Two-dimensional H in a harmonic well: finding a lower bound with a short, complete proof

An electron moves in the xz plane at distance r from a charge 1 fixed at the origin, and at distance ρ from the z axis. A harmonic trap centred on the origin has frequency 80 along z and 0 across. E is the ground-state energy. In atomic units
  H = −∇²/2 + V, with V = 3200z² − 1/r.
A large variational calculation gives E ≈ 32.9838 (computed), and the continuum starts at 40. The task is to prove a lower bound without a basis set, and to find an upper bound.

The configurations are 0 ≤ ρ ≤ r, and V = −1/r + 3200r² − 3200ρ². The lowest state is unique and has no nodes, so it is a function of r and ρ². With Δ = ∇², off the axis,
  |∇r|² = 1, |∇ρ|² = 1, ∇r·∇ρ = ρ/r, Δr = 1/r, Δρ = 0.

The local energy of φ = exp(−S) is
  W = Hφ/φ = V + ΔS/2 − |∇S|²/2.
For any state ψ of this form, integration by parts gives ⟨ψ|H − W|ψ⟩ = ∫|∇ψ − ψ∇φ/φ|²/2 ≥ 0, so E ≥ inf W (Barta's inequality). Here S must be finite inside the region. It may have cusps, but no kink across a line, which would add a delta function to W. To be checked by hand, the proof must be short, so allow at most 20 terms in the numerator of W minus a constant, as one fraction in r and ρ. Limits are for ε → 0⁺. Proved bounds are rounded outwards.

A beam search adds simple terms to S one at a time, within that limit, with constants sized from the variational calculation. At each step it keeps up to three forms of S, judged by their gap to the computed E and the length of the numerator, and in all it tries about 90. The steps below retrace the start of the winning form, and show in hindsight that all but the last fall short of the final bound. Each new term is compared with others that are picked afterwards, from those that do clearly worse, or from the best few of those that are too long for the search.

Start with S = αr, for which
  W = (α − 2)/(2r) − α²/2 + 3200r² − 3200ρ².
A search over simple configurations finds one that bounds inf W from above.
  At r = 1/ε, ρ = 1/ε (far away, perpendicular to the axis), W tends to W₁ = −α²/2.
So inf W ≤ W₁ = −α²/2. Whatever the coefficients, that is at most 0.

Some candidates for a term βf, with all the coefficients optimized (computed):
  f | terms in the numerator | best β | inf W
  ρ⁴/r² | 9 | no gain (meaning under about 1% of what is left to gain)
  r² | 5 | no gain
  r² − ρ² | 6 | 30 | 27
  ρ⁴/(0.5 + r)⁴ | 36 | no gain
  ρ⁴/(0.5 + r)² | 27 | no gain
  r(r² − ρ²)/(0.1 + r) | 16 | 40 | 22
The winning form has f = r² − ρ², for which Δf = 2, so that S = αr + β(r² − ρ²).
The winning form has two more terms, r(r² − ρ²)/(0.2 + r) and ln(0.2 + r), which raise inf W to about 32.17 (computed). But no short proof is found beyond this step, so stop here.
This step's optimum has α ≈ 2.54 and β ≈ 30.0. To leave room to round the coefficients, aim for E ≥ 26.

Round the coefficients to fractions one at a time, optimizing the rest again. Repeat with larger denominators, and keep the shortest proof found. With S = 8r/3 + 30(r² − ρ²),
  ∂S/∂r = 8/3 + 60r
  ∂S/∂ρ = −60ρ
  ΔS = 8/(3r) + 60
Multiply W − 26 by D = 9r, which is positive, one part at a time:
  D(V − 26) = −9 − 234r + 28800r³ − 28800rρ²
  DΔS/2 = 12 + 270r
  D|∇S|²/2 = 8r(2 + 45r)² − 720ρ²(2 + 45r) + 16200rρ²
    = 32r + 1440r² − 1440ρ² + 16200r³ − 16200rρ²
  N = D(W − 26) = 3 + 4r − 1440r² + 1440ρ² + 12600r³ − 12600rρ²
Put ρ = rv, with r ≥ 0 and 0 ≤ v ≤ 1. Then
  N = 3 + 4r − 1440r² + 12600r³ + 1440r²v² − 12600r³v² = 73r(1 − 13r)²(1 − v²) + 3(1 − 12r)²(1 − v²) + r²(1 − v²)(26 + 263r) + 3r + 3v² + rv²
In the final forms, every term is a product of squares and of factors that are nonnegative in the allowed ranges, so W ≥ 26 everywhere, and E ≥ 26.

For an upper bound, try ψ = P exp(−S), with S = αr and P a polynomial. With the parameters optimized (computed), a constant polynomial gives 52.10. Add up to three more terms, one at a time, for as long as each closes at least 5% of the gap to the computed E and leaves the working short.
For the first of them, eight candidates are tried. The best, and a few of those that do clearly worse, would give:
  r: 43.92
  ρ⁴: 52.08
  r²: 45.12
  rρ²: 52.10
Keep r.
The other seven are tried for the next term, and are listed in the same way:
  ρ²: 38.10
  ρ⁴: 36.69
  r² − ρ²: 37.36
Keep ρ⁴.
The other six are tried for the next term, and are listed in the same way:
  r² − ρ²: 36.68
  r²: 35.35
  r⁴: 36.24
  r³: 36.58
  rρ²: 35.99
Keep r².

Take S = 20r and P = 1 + 19r + 12000ρ⁴ + 137r². By the variational principle E ≤ ⟨WP² + |∇P|²/2⟩/⟨P²⟩, where ⟨X⟩ is the mean of X with weight exp(−2S). Here
  W = V + ΔS/2 − |∇S|²/2 = 9/r − 200 + 3200r² − 3200ρ²
  P² = 1 + 38r + 635r² + 5206r³ + 18769r⁴ + 24000ρ⁴ + 456000rρ⁴ + 3288000r²ρ⁴ + 144000000ρ⁸
  |∇P|²/2 = 361/2 + 5206r + 37538r² + 912000ρ⁴/r + 13152000ρ⁴ + 1152000000ρ⁶
Averaged over directions, ρ² → r²/2, ρ⁴ → 3r⁴/8, ρ⁶ → 5r⁶/16, ρ⁸ → 35r⁸/128 and ρ¹⁰ → 63r¹⁰/256. The radial integral has the weight r, with r from 0 to ∞. Every integrand is then a polynomial times an exponential, and ∫rⁿ exp(−kr) = n!/kⁿ⁺¹.
With the exact means, ⟨P²⟩ ≈ 13.435 and ⟨WP² + |∇P|²/2⟩ ≈ 476.21, which proves E ≤ 35.45.

Together, 26 ≤ E ≤ 35.45, a window of 9.45. The continuum starts at 40, so the state is bound.